Contact forces on a line: energy bounds for AABB and AAABB with masses 6 : 1

Particles on a continuous line, at zero total momentum, have H = Σpᵢ²/2mᵢ − Σgᵢⱼ δ(xᵢ − xⱼ), with ħ = 1, masses m_A = 6 and m_B = 1, and couplings g_AA = 2, g_AB = 1 and g_BB = 0. Like particles are bosons. Bound the bottom E of the spectrum of AABB and AAABB, and test its stability.

Bounds given as decimals are rounded outwards (lower ones down, upper ones up), and decimal values of ε down. Percentages come from the printed numbers.

Pairs. If the kinetic energy is shared out as Σaᵢⱼpᵢⱼ², with pᵢⱼ conjugate to xᵢ − xⱼ, each attractive pair contributes at least −g²/4a. With μ the reduced mass, the naive a = 1/[2μ(N − 1)], for N particles, drops the pairs' overall motion, and Hall and Post's a = (mᵢ + mⱼ)/(2μΣm) does not. Their optimized version also mixes spectators' momenta into each pᵢⱼ (particles are numbered alphabetically). Percentages are gaps to the best upper bound, relative to its size.
For AABB, the attractive pairs AA and AB get a = (1/18, 7/36) and E ≥ −18 + 4 × (−9/7) = −162/7 (150%), or a = (1/7, 7/24) and E ≥ −7 + 4 × (−6/7) = −73/7 (13%). With p₁₂ = (p₁ − p₂)/2 and p₁₃ = (p₁ − p₃)/2 + (27/59)p₂ + (26/59)p₄, the shares can be a = (0.16464, 0.28202), rounded down, and E ≥ −9.620 (4.1%).
For AAABB, the attractive pairs AA and AB get a = (1/24, 7/48) and E ≥ 3 × (−24) + 6 × (−12/7) = −576/7 (164%), or a = (1/10, 49/240) and E ≥ 3 × (−10) + 6 × (−60/49) = −1830/49 (20%). With p₁₂ = (p₁ − p₂)/2 and p₁₄ = (p₁ − p₄)/2 + (73/160)(p₂ + p₃) + (71/160)p₅, the shares can be a = (0.11016, 0.18595), rounded down, and E ≥ −35.30 (13%).

Orderings. Cut space into the orderings of the particles, and split each contact's g into shares y and y′ for the two orderings that meet there. In one ordering, give the particles numbers u that step up by y from left to right. Completing the squares |∂ᵢΨ + 2mᵢuᵢΨ|², with Σmu shifted to 0, absorbs those shares and leaves the energy ε = −2[Σmu² − (Σmu)²/Σm], so E ≥ min ε. One choice is y = g/2. Another is Barta's, 2mᵢuᵢ = −∂ᵢ ln ψ for ψ = exp(−Σκᵢⱼ|xᵢ − xⱼ|) with κ = μg, and then ε is ψ's local energy. Mirror images are counted together.
For AABB, κ = 6 (AA), 6/7 (AB) and 0 (BB).
ordering | ε for y = g/2 | 2mu from ψ | its ε
AABB | −66/7 | −54/7, 30/7, 12/7, 12/7 | −66/7
ABAB | −55/7 | −54/7, 0, 6, 12/7 | −66/7
ABBA | −6 | −54/7, 0, 0, 54/7 | −486/49
BAAB | −10 | −12/7, −6, 6, 12/7 | −438/49
Halving is limited by BAAB, where u = (0, 1/2, 3/2, 2) and E ≥ −2[19 − 14²/14] = −10 (8.2%). Barta's choice is limited by ABBA, and gives E ≥ −486/49 (7.3%).
For AAABB, κ = 6 (AA), 6/7 (AB) and 0 (BB).
ordering | ε for y = g/2 | 2mu from ψ | its ε
AAABB | −321/10 | −96/7, −12/7, 72/7, 18/7, 18/7 | −1536/49
AABAB | −143/5 | −96/7, −12/7, 6/7, 12, 18/7 | −1548/49
AABBA | −249/10 | −96/7, −12/7, 6/7, 6/7, 96/7 | −1584/49
ABAAB | −289/10 | −96/7, −6/7, 0, 12, 18/7 | −1536/49
ABABA | −25 | −96/7, −6/7, 0, 6/7, 96/7 | −1572/49
BAAAB | −33 | −18/7, −12, 0, 12, 18/7 | −1500/49
Halving is limited by BAAAB, where u = (0, 1/2, 3/2, 5/2, 3) and E ≥ −2[123/2 − 30²/20] = −33 (5.9%). Barta's choice is limited by AABBA, and gives E ≥ −1584/49 (3.8%).

Best shares. Maximizing min ε, with y + y′ ≥ g at each contact, is a convex problem, whose solution is rounded here. The last column compares its multipliers with the orderings' probabilities in the best one-term trial state shown below, each rounded so that they add up to 1. For AABB:
ordering | y | ε | probability
AABB | 1, 0.473, 0 | −9.246 | 0.416 / 0.401
ABAB | 0.599, 0.527, 0.379 | −9.248 | 0.181 / 0.178
ABBA | 0.621, 0, 0.621 | −9.256 | 0.021 / 0.020
BAAB | 0.401, 1, 0.401 | −9.248 | 0.382 / 0.401
So E ≥ −9.256, and with six decimals in y, E ≥ −9.2470 (0.026%, 0.07 s).
For AAABB:
ordering | y | ε | probability
AAABB | 1, 1, 0.41, 0 | −31.16 | 0.362 / 0.354
AABAB | 1, 0.535, 0.59, 0.314 | −31.16 | 0.127 / 0.125
AABBA | 1, 0.559, 0, 0.686 | −31.19 | 0.025 / 0.024
ABAAB | 0.662, 0.465, 1, 0.316 | −31.14 | 0.134 / 0.132
ABABA | 0.684, 0.441, 0.441, 0.684 | −31.16 | 0.013 / 0.012
BAAAB | 0.338, 1, 1, 0.338 | −31.17 | 0.339 / 0.353
So E ≥ −31.19, and with six decimals in y, E ≥ −31.1566 (0.0087%, 0.03 s).

Upper bounds. The state exp(−Σ c × gap between neighbours) is continuous if each rate c depends only on the two groups that the gap separates, and an ordering then has weight Π1/c, as does its mirror image.
For AABB, ψ has c = 54/7 (A|ABB), 12/7 (B|AAB), 24/7 (AA|BB) and 54/7 (AB|AB), and the weighted mean of its ε gives E ≤ −9.241. A sum of six such terms gives −9.2446 (0.6 s).
For AAABB, ψ has c = 96/7 (A|AABB), 18/7 (B|AAAB), 108/7 (AA|ABB), 102/7 (AB|AAB) and 36/7 (BB|AAA), and the weighted mean of its ε gives E ≤ −31.15. A sum of six such terms gives −31.1539 (0.4 s).

Result. The same method bounds the fragments, whose energies are the break-up thresholds. For AABB, −9.2470 ≤ E ≤ −9.2446. The thresholds obey E(AAB) ≥ −7.6194, E(BB) + E(AA) ≥ −6.0000, E(ABB) ≥ −0.8616 and E(AB) + E(AB) ≥ −0.8572, so AABB is stable by at least 1.6. For AAABB, −31.1566 ≤ E ≤ −31.1539. The thresholds obey E(AAAB) ≥ −27.5722, E(AAA) + E(BB) ≥ −24.0000, E(AABB) ≥ −9.2470 and E(AAB) + E(AB) ≥ −8.0479, and the rest are no lower than the last, so AAABB is stable by at least 3.5.